Free energy of the Potts lattice gas on the square lattice

The infinite square lattice has a site at each integer (x,y). Bonds join sites that differ by (1,0) or (0,1). Each site is empty (0, with n = 0) or holds a particle a, b or c (n = 1). sᵢⱼ is 1 for two particles of the same species and otherwise 0. The Boltzmann weight has a factor (1/8)^sᵢⱼ for each bond and 6^nᵢ for each site. Bound κ = lim Z^(1/N), where Z sums these weights on a rectangle of N sites with free boundaries. The free energy per site is −kT ln κ.

Bounds are rounded outwards (lower ones down, upper ones up). Gaps and percentages come from the printed numbers.

Let λₙ and μₙ be the growth factors of Z per row on an open strip and on a cylinder, with rows of n sites. Building Z column by column instead uses a matrix S that is symmetric, because the weights are mirror symmetric. Rayleigh's principle for S, with half of a strip as trial vector, gives κ^(n−m) ≥ λₙ/λₘ for odd m < n, and tr Sⁿ gives κⁿ ≤ μₙ for even n (Calkin–Wilf).

Each growth factor is the top eigenvalue of a transfer matrix T. Rows equivalent under spatial symmetry, exchanging b with c or exchanging a with b form one class. Entry (i, j) sums the weights of all rows of class j that can follow one of class i.

Strip of 1, on 0, a: 4T = [4 72; 4 51], so λ₁ = (55 + √3361)/8 ≈ 14.122.
Strip of 2, on 00, 0a, aa, ab: 128T = [128 4608 1728 27648; 128 3936 1224 19584; 128 3264 1161 11520; 128 3264 720 15048] maps (23, 17, 11, 13) to (459712, 337912, 220963, 261976), so 337912/17 ≤ 128λ₂ ≤ 261976/13. Numerically, λ₂ ≈ 156.96.
Cylinder of 2, joined both ways round, on 00, 0a, aa, ab: 1024T = [1024 36864 1728 221184; 1024 31488 1224 156672; 1024 26112 1161 92160; 1024 26112 720 120384] maps (19, 14, 9, 11) to (2984128, 2194696, 1409233, 1715728), so 1715728/11 ≤ 1024μ₂ ≤ 2984128/19. Numerically, μ₂ ≈ 152.50.

Each eigenvalue lies between a Rayleigh quotient and the largest ratio (Tv)ᵢ/vᵢ of a positive vector (Collatz–Wielandt), and what follows uses those enclosures unrounded, or the exact values. The table takes the best m, and gives the least gap so far in ln κ over the estimated entropy, Δ ≈ 0.98 per site. The time at n = 5 includes finding μ₅.
n | m | κ ≥ | κ ≤ | gap/Δ | time
2 | 1 | 11.1145 | 12.3490 | 11% | <0.01 s
3 | 1 | 11.1538 | – | 10% | <0.01 s
4 | 3 | 11.1932 | 11.3532 | 1.4% | <0.01 s
5 | 3 | 11.1936 | – | 1.4% | 0.02 s
6 | 5 | 11.1941 | 11.2320 | 0.34% | 0.08 s
7 | 5 | 11.1941 | – | 0.34% | 0.08 s
8 | 7 | 11.1942 | 11.2051 | 0.099% | 2 s
9 | 7 | 11.1942 | – | 0.099% | 2 s

Parity matters here: μ₃^(1/3) = 10.708 is below κ.

Altogether 11.1942 ≤ κ ≤ 11.2051, so 2.41539 ≤ ln κ ≤ 2.41637. Averaging each interaction independently, like Pauling, gives κ ≈ 19 × (533/722)² = 10.355, whose logarithm lies 8.0% of Δ below the lower bound.